Ground-state bootstrap of two coupled Kerr oscillators with one-photon driving

Bosonic modes a and b have, with no cut-off on the number of quanta,
  H = a†²a² − 4a†a − 0.25(a† + a) + b†²b² − 4b†b − 0.25(b† + b) + 2(a†b† + ab) + a†b†ab.
Bound its lowest eigenvalue E₀ on both sides.

Bounds, including derived ones, are rounded outwards (lower ones down, upper ones up). Widths and growth factors come from the printed numbers, and keep two significant digits.

Means are taken in a ground state, averaged over (a, b) → (b, a) and complex conjugation, so they are real. The equations of motion are
  [a, H] = 2a†a² + b†ab − 4a + 2b† − 0.25
  [b, H] = a†ab + 2b†b² + 2a† − 4b − 0.25
Stationarity, ⟨[O, H]⟩ = 0, gives
  O = a: 2⟨a†a²⟩ + ⟨b†ab⟩ − 4⟨a⟩ + 2⟨b⟩ − 0.25 = 0
  O = a²: 4⟨a†a³⟩ + 2⟨b†a²b⟩ − 6⟨a²⟩ + 4⟨b†a⟩ − 0.5⟨a⟩ = 0
  O = ab: 3⟨a†a²b⟩ + 3⟨b†ab²⟩ + 2⟨a†a⟩ − 7⟨ab⟩ + 2⟨b†b⟩ − 0.25⟨a⟩ − 0.25⟨b⟩ + 2 = 0
  O = b: ⟨a†ab⟩ + 2⟨b†b²⟩ + 2⟨a⟩ − 4⟨b⟩ − 0.25 = 0
No operator lowers the ground energy, so ⟨O†[H, O]⟩ ≥ 0:
  O = a: −2⟨a†²a²⟩ − ⟨a†b†ab⟩ + 4⟨a†a⟩ − 2⟨ab⟩ + 0.25⟨a⟩ ≥ 0
  O = a†: 2⟨a†²a²⟩ + ⟨a†b†ab⟩ + 2⟨ab⟩ + ⟨b†b⟩ − 0.25⟨a⟩ − 4 ≥ 0
  O = a†a: −2⟨ab⟩ + 0.25⟨a⟩ ≥ 0
  O = a†b: ⟨a†²b†a²b⟩ − ⟨a†b†²ab²⟩ − 2⟨a†a²b⟩ + 2⟨a†b†ab⟩ + 2⟨b†ab²⟩ − ⟨b†²b²⟩ + 0.25⟨a†ab⟩ − 0.25⟨b†ab⟩ − 4⟨ab⟩ + 0.25⟨b⟩ ≥ 0

For a short certificate, H equals −14.9 + v†Gv, where the positive pivots of G's Gaussian elimination show that it is a sum of squares:
  v = (ab, b†b, a†a, a†b†, b, a, b†, 1), G = [0.5167, −0.2601, −0.2607, 0, −0.04119, −0.053, −0.01229, 2.294; −0.2601, 1, 0.1663, 0.2601, 0.01386, 0.05378, −0.01386, −2.583; −0.2607, 0.1663, 1, 0.2607, 0.07001, 0, −0.01701, −2.583; 0, 0.2601, 0.2607, 0.1507, 0.01229, 0, −0.01259, −0.8204; −0.04119, 0.01386, 0.07001, 0.01229, 0.009811, 0, 0, −0.249; −0.053, 0.05378, 0, 0, 0, 0.0153, 0.0056, −0.23741; −0.01229, −0.01386, −0.01701, −0.01259, 0, 0.0056, 0.005489, 0.01286; 2.294, −2.583, −2.583, −0.8204, −0.249, −0.23741, 0.01286, 14.743811], pivots ≈ 0.52, 0.87, 0.87, 6.5×10⁻⁴, 0.0036, 0.0065, 0.0012, 0.049
So E₀ ≥ −14.9.

By themselves, squares O†O with O above degree 2 add nothing, since their leading terms can't cancel. They count in the rows that impose both ⟨O†O⟩ ≥ 0 and ⟨O†[H, O]⟩ ≥ 0. The table has the least and greatest ⟨H⟩ that the constraints allow, for all O up to a degree, from exactly checked semidefinite duals. The width between them is relative to 2.53, the best upper bound's gain over the best coherent state, whose energy is about −12.031.

constraints | free moments | lower | upper | width | seconds
squares only | 21 | −14.73 | none | — | 0.04
both, degree 2 | 29 | −14.72 | −6.74 | 3.2 | 0.05
both, degree 3 | 66 | −14.606 | −13.71 | 0.35 | 0.5
both, degree 4 | 123 | −14.558595 | −14.40 | 0.063 | 5
both, degree 5 | 204 | −14.55857277 | −14.5585710 | 7.0×10⁻⁷ | 43

A trial state with 30 oscillator states a mode gives E₀ ≤ −14.55857276. With constraints left out at degree 4, each bound's distance from the opposite end of the best interval, [−14.55857277, −14.55857276], grows by the factor in brackets:

restriction | lower | upper
O above degree 2 only annihilates | −14.659 (×4500) | −11.41 (×20)
O above degree 2 has at most one creation operator | −14.598 (×1800) | −13.13 (×9.0)
no O above degree 2 mixes modes | −14.72 (×7300) | −10.35 (×27)
⟨O†[H, O]⟩ ≥ 0 only to degree 3, stationarity kept | −14.558620 (×2.1) | −14.38 (×1.1)
⟨O†O⟩ only to degree 3 | −14.584 (×1100) | −14.23 (×2.1)

With ⟨H⟩ at most the trial state's energy, the constraints bound other means, beside uncertified values.

mean of | certified at degree 4 | an optimum with squares only
a†a | [2.20502, 2.20548] | 2.22
a†²a² | [3.26824, 3.26914] | 3.23
a† + a | [0.09193, 0.09204] | 0.099
a†² + a² | [−0.02485, −0.02419] | −0.032
a†b + b†a | [0.03885, 0.03968] | 0.050
a†b† + ab | [−4.43623, −4.43591] | −4.40
a†b†ab | [5.4634, 5.4649] | 5.43

The best coherent state, rounded to a = 0.1 + 1.4i and b = 0.1 + 1.4i, gives E₀ ≤ −12.017. On the Fock states |1, 1⟩, |2, 2⟩, |3, 2⟩, |3, 3⟩, |4, 4⟩,
  H = [−7, 4, 0, 0, 0; 4, −8, −0.25√3, 6, 0; 0, −0.25√3, −6, −0.25√3, 0; 0, 6, −0.25√3, −3, 8; 0, 0, 0, 8, 8],
and the vector (−0.54, 1, 0.02, −0.7, 0.25) gives E₀ ≤ −14.38. The ratio ⟨a†²a²⟩/⟨a†a⟩² is in [0.6719, 0.6724], so the number distribution is narrower than Poisson's. The covariance of a†a and b†b is positive, in [0.5992, 0.6028].